Ground-state bootstrap of coupled anharmonic modes

On the whole of ℝ², with ħ = 1, H = 0.25p_x² + 0.5p_y² + V and
  V = 0.1x⁴ + 0.5y² + 0.1y⁴ − 0.1x²y².
Bound the ground energy E₀ on both sides.

Bounds, including derived ones, are rounded outwards (lower ones down, upper ones up). Widths, growth factors and percentages come from the printed numbers, and keep two significant digits.

The ground state is invariant under y → −y and x → −x. The partial derivatives of V are
  V_x = 0.4x³ − 0.2xy²
  V_y = −0.2x²y + 0.4y³ + y
Stationarity, ⟨[H, O]⟩ = 0, gives
  O = xp_x: ⟨p_x²⟩ = 0.8⟨x⁴⟩ − 0.4⟨x²y²⟩
  O = yp_y: ⟨p_y²⟩ = −0.2⟨x²y²⟩ + 0.4⟨y⁴⟩ + ⟨y²⟩
So E₀ = ⟨ε⟩, with ε = 0.3x⁴ − 0.3x²y² + 0.3y⁴ + y².

Every state has ⟨O†O⟩ ≥ 0, and the ground state also has ⟨O†[H, O]⟩ ≥ 0, as O cannot lower its energy. For O = ∂_x + W, with a polynomial W, these are ⟨P⟩ ≥ 0 and ⟨N⟩ ≥ 0, where
  P = 2xV_x + W² − W_x, N = ½V_xx − 2WV_x + 0.25W_x² + 0.5W_y², and likewise in the other variables, with their own ⟨p²⟩ from above as the first term of P.

From below:
  O = ∂_x + 0.6x: P₁ = 0.8x⁴ − 0.4x²y² + 0.36x² − 0.6
  O = ∂_y + y: P₂ = −0.2x²y² + 0.4y⁴ + 2y² − 1
  ε − 0.25P₁ − 0.5P₂ = 0.1x⁴ − 0.1x²y² + 0.1y⁴ − 0.09x² + 0.65
This equals 0.62 + vᵀGv, where the positive pivots of G's Gaussian elimination show that it is a sum of squares:
  v = (y², x², 1), G = [0.1, −0.05, 0; −0.05, 0.1, −0.045; 0, −0.045, 0.03], pivots ≈ 0.10, 0.075, 0.0030
Hence E₀ ≥ 0.62.

From above:
  O = ∂_x + 1.6x: N₃ = −1.28x⁴ + 0.64x²y² + 0.6x² − 0.1y² + 0.64
  O = ∂_y + 1.2y: N₄ = 0.48x²y² − 0.96y⁴ − 0.1x² − 1.8y² + 1.22
  −ε − 0.3N₃ − 0.5N₄ = 0.084x⁴ − 0.132x²y² + 0.18y⁴ − 0.13x² − 0.07y² − 0.802
This equals −0.92 + vᵀGv:
  v = (y², x², 1), G = [0.18, −0.066, −0.035; −0.066, 0.084, −0.065; −0.035, −0.065, 0.118], pivots ≈ 0.18, 0.060, 0.0099
Hence E₀ ≤ 0.92.

From below:
  O = ∂_x + 0.615x + 0.236x³ − 0.085xy²: P₅ = 0.055696x⁶ − 0.04012x⁴y² + 0.007225x²y⁴ + 1.09028x⁴ − 0.50455x²y² − 0.329775x² + 0.085y² − 0.615
  O = ∂_x + 0.591x + 0.24x³ − 0.046xy²: N₆ = −0.192x⁶ + 0.1328x⁴y² − 0.0184x²y⁴ − 0.3432x⁴ + 0.224072x²y² + 0.000529y⁴ + 0.81276x² − 0.113593y² + 0.08732025
  O = ∂_y + 1.06y − 0.073x²y + 0.113y³: P₇ = 0.005329x⁴y² − 0.016498x²y⁴ + 0.012769y⁶ − 0.35476x²y² + 0.63956y⁴ + 0.073x² + 1.7846y² − 1.06
  O = ∂_y + 1.07y − 0.079x²y + 0.112y³: N₈ = −0.0316x⁴y² + 0.108x²y⁴ − 0.0896y⁶ + 0.0031205x⁴ + 0.565697x²y² − 1.023552y⁴ − 0.18453x² − 1.18048y² + 1.07245
  ε − 0.302P₅ − 0.088N₆ − 0.609P₇ − 0.088N₈ = 0.000075808x⁶ − 0.000034721x⁴y² − 0.000019468x²y⁴ + 0.000108479y⁶ + 0.000662436x⁴ − 0.001076732x²y² + 0.000533984y⁴ − 0.00014919x² + 0.001387024y² + 0.729210218
This equals 0.729 + Σ vᵀGv:
  v = (x², 1), G = [0.000662436, −0.000074595; −0.000074595, 0.000210218], pivots ≈ 6.6×10⁻⁴, 2.0×10⁻⁴
  v = (xy², x³), G = [0.000252532, −0.0001343605; −0.0001343605, 0.000075808], pivots ≈ 2.5×10⁻⁴, 4.3×10⁻⁶
  v = (y³, x²y, y), G = [0.000108479, −0.000136, 0.000266992; −0.000136, 0.000234, −0.000538366; 0.000266992, −0.000538366, 0.001387024], pivots ≈ 1.1×10⁻⁴, 6.3×10⁻⁵, 7.7×10⁻⁵
Hence E₀ ≥ 0.729.

Give weight 1 to x and y and weight 2 to each momentum. Both conditions, for all O up to a total weight, and stationarity, for products of two such O, form a semidefinite program in the moments. Its least and greatest ⟨H⟩ bound E₀, and its duals are checked exactly. The width between the bounds is relative to the zero-point energy, E₀ − min V ≈ 0.733.

constraints | free moments | lower | upper | width | seconds
⟨V⟩ with position moments only | 5 | −0.0001 | none | — | 0.03
weight 2, without ⟨O†[H, O]⟩ ≥ 0 | 5 | 0.626 | none | — | 0.03
weight 2 (8 operators) | 5 | 0.626 | 0.909 | 0.39 | 0.05
weight 3 (16 operators) | 10 | 0.73179 | 0.745 | 0.018 | 0.07
weight 4 (30 operators) | 16 | 0.7327813 | 0.73300 | 3.0×10⁻⁴ | 0.1
weight 5 (50 operators) | 25 | 0.732788730 | 0.73278911 | 5.2×10⁻⁷ | 0.3
weight 6 (80 operators) | 35 | 0.732788744 | 0.732788748 | 5.5×10⁻⁹ | 0.8

Trial states give E₀ ≤ 0.73324 (Hartree product) and E₀ ≤ 0.732788745 (44 oscillator states a variable). The bootstrap's upper bound passes the first at weight 4.

With constraints left out at weight 4, each bound's distance from the opposite end of the best interval, [0.732788744, 0.732788745], grows by the factor in brackets:

restriction | lower | upper
momenta appear in no product | 0.7304 (×320) | 0.909 (×830)
no product of two momenta | 0.732742 (×6.3) | 0.73301 (×1.0)
no O above weight 2 mixes variables | 0.73223 (×75) | 0.7355 (×13)
⟨O†[H, O]⟩ ≥ 0 only to weight 3, stationarity kept | 0.73179 (×130) | 0.745 (×58)
⟨O†O⟩ only to weight 3 | 0.73185 (×130) | 0.7367 (×19)

The same constraints bound other means. The further columns are uncertified.

mean of | certified at weight 4 | a loose optimum at weight 2, without ⟨O†[H, O]⟩ ≥ 0 | Hartree product state
x² | [0.5221, 0.5246] | 0.77 | 0.52
y² | [0.42658, 0.42674] | 0.49 | 0.43
x²y² | [0.2320, 0.2332] | 0.38 | 0.22
x⁴ | [0.73158, 0.73213] | 0.59 | 0.73
p_x² | [0.49216, 0.49265] | 0.32 | 0.49

The covariance of x² and y² is in [0.0081, 0.0105], so they are correlated. The variance of x is at least 0.522, so the dipole sum rule makes its polarizability at least 8 × 0.522² ≥ 2.179. A Gaussian with variances 0.5 and 0.42 gives E₀ ≤ 0.73954, above the best upper bound by 0.92% of the zero-point energy.